A conformal image of the disc, of degree 11 and with twofold symmetry

The region is the image of |z| < 1 under f = z + z³/3 + z⁵/5 + 2z⁷/21 + 2z⁹/27 + 2z¹¹/33. Bound the lowest eigenvalue λ of the continuum −∇² with a hard wall.

Bounds are rounded outwards (lower ones down, upper ones up). Gaps and percentages come from the printed bounds.

Here f′ = 1 + z² + z⁴ + 2z⁶/3 + 2z⁸/3 + 2z¹⁰/3. As (1 − z²)f′ = 1 − z⁶/3 − 2z¹²/3 has a positive real part, f is close-to-convex and so one-to-one (Kaplan). Pulled back to the disc, with z = r exp(iθ), the problem is −∇²ψ = λ|f′|²ψ. The area is π(1 + 1/3 + 1/5 + 4/63 + 4/81 + 4/99) ≤ 1.68662π, so with j = 2.4048255…, Faber–Krahn gives λ ≥ j²/1.68662 ≥ 3.428. The trial state 1 − r² gives λ ≤ 1/(1/6 + 1/60 + 1/210 + 1/1134 + 2/4455 + 1/3861) ≤ 5.272. The torsion function solves −∇²w₁ = |f′|² term by term:

source | term of w₁ | ∫source×w₁/π
1 | (1 − r²)/4 | 0.158227
r⁴ | (1 − r⁶)/36 | 0.028659
r⁸ | (1 − r¹⁰)/100 | 0.011984
4r¹²/9 | (1 − r¹⁴)/441 | 0.002934
4r¹⁶/9 | (1 − r¹⁸)/729 | 0.001862
4r²⁰/9 | (1 − r²²)/1089 | 0.001288
2r² × cos 2θ | (r² − r⁴)/6 × cos 2θ | 0.022813
2r⁶ × cos 2θ | (r² − r⁸)/30 × cos 2θ | 0.009708
4r¹⁰/3 × cos 2θ | (r² − r¹²)/105 × cos 2θ | 0.003603
8r¹⁴/9 × cos 2θ | 2(r² − r¹⁶)/567 × cos 2θ | 0.001534
8r¹⁸/9 × cos 2θ | 2(r² − r²⁰)/891 × cos 2θ | 0.001066
2r⁴ × cos 4θ | (r⁴ − r⁶)/10 × cos 4θ | 0.005601
4r⁸/3 × cos 4θ | (r⁴ − r¹⁰)/63 × cos 4θ | 0.002075
4r¹²/3 × cos 4θ | (r⁴ − r¹⁴)/135 × cos 4θ | 0.001324
8r¹⁶/9 × cos 4θ | 2(r⁴ − r¹⁸)/693 × cos 4θ | 0.000613
4r⁶/3 × cos 6θ | (r⁶ − r⁸)/21 × cos 6θ | 0.001160
4r¹⁰/3 × cos 6θ | (r⁶ − r¹²)/81 × cos 6θ | 0.000742
4r¹⁴/3 × cos 6θ | (r⁶ − r¹⁶)/165 × cos 6θ | 0.000516
4r⁸/3 × cos 8θ | (r⁸ − r¹⁰)/27 × cos 8θ | 0.000461
4r¹²/3 × cos 8θ | (r⁸ − r¹⁴)/99 × cos 8θ | 0.000318
4r¹⁰/3 × cos 10θ | (r¹⁰ − r¹²)/33 × cos 10θ | 1/6534

The last column adds up to m₁ ≤ 0.25665. The disc with the same torsional rigidity πm₁ has a lower level (Kohler-Jobin), so λ ≥ j²/√(8m₁) ≥ 4.0360. Iterate −∇²wₙ₊₁ = |f′|²wₙ exactly, with mₙ = ∫|f′|²wₙ/π and m₀ = area/π. Then wₙ has the energy m₂ₙ₋₁/m₂ₙ, an upper bound, and the variance m₂ₙ₋₂/m₂ₙ − (m₂ₙ₋₁/m₂ₙ)². From below, Payne–Rayner's (∫ψ)² ≥ (4π/λ)∫ψ² gives λ²ⁿ⁺¹ ≥ 4/m₂ₙ, and Temple can use λ₂ ≥ 6.85, twice Faber–Krahn's bound (Krahn–Szegő).

n | m₂ₙ₋₁ | m₂ₙ | variance | Payne–Rayner | Temple | upper | Temple's gap/upper | time so far
1 | 0.2566413 | 0.05158625 | 7.9444 | 4.2642 | 0.737 | 4.975 | 85% | 5 ms
2 | 0.01072642 | 0.002248693 | 0.187 | 4.4671 | 4.680 | 4.7701 | 1.9% | 40 ms
3 | 0.0004726885 | 9.946281×10⁻⁵ | 0.023 | 4.5474 | 4.741 | 4.7525 | 0.24% | 0.1 s

The best mixtures of the first two, three and four iterates put λ in [4.701, 4.759], [4.7473, 4.7493] and [4.749177, 4.749186]. Against the last upper bound, Faber–Krahn is 28% too low, and Kohler-Jobin 15%.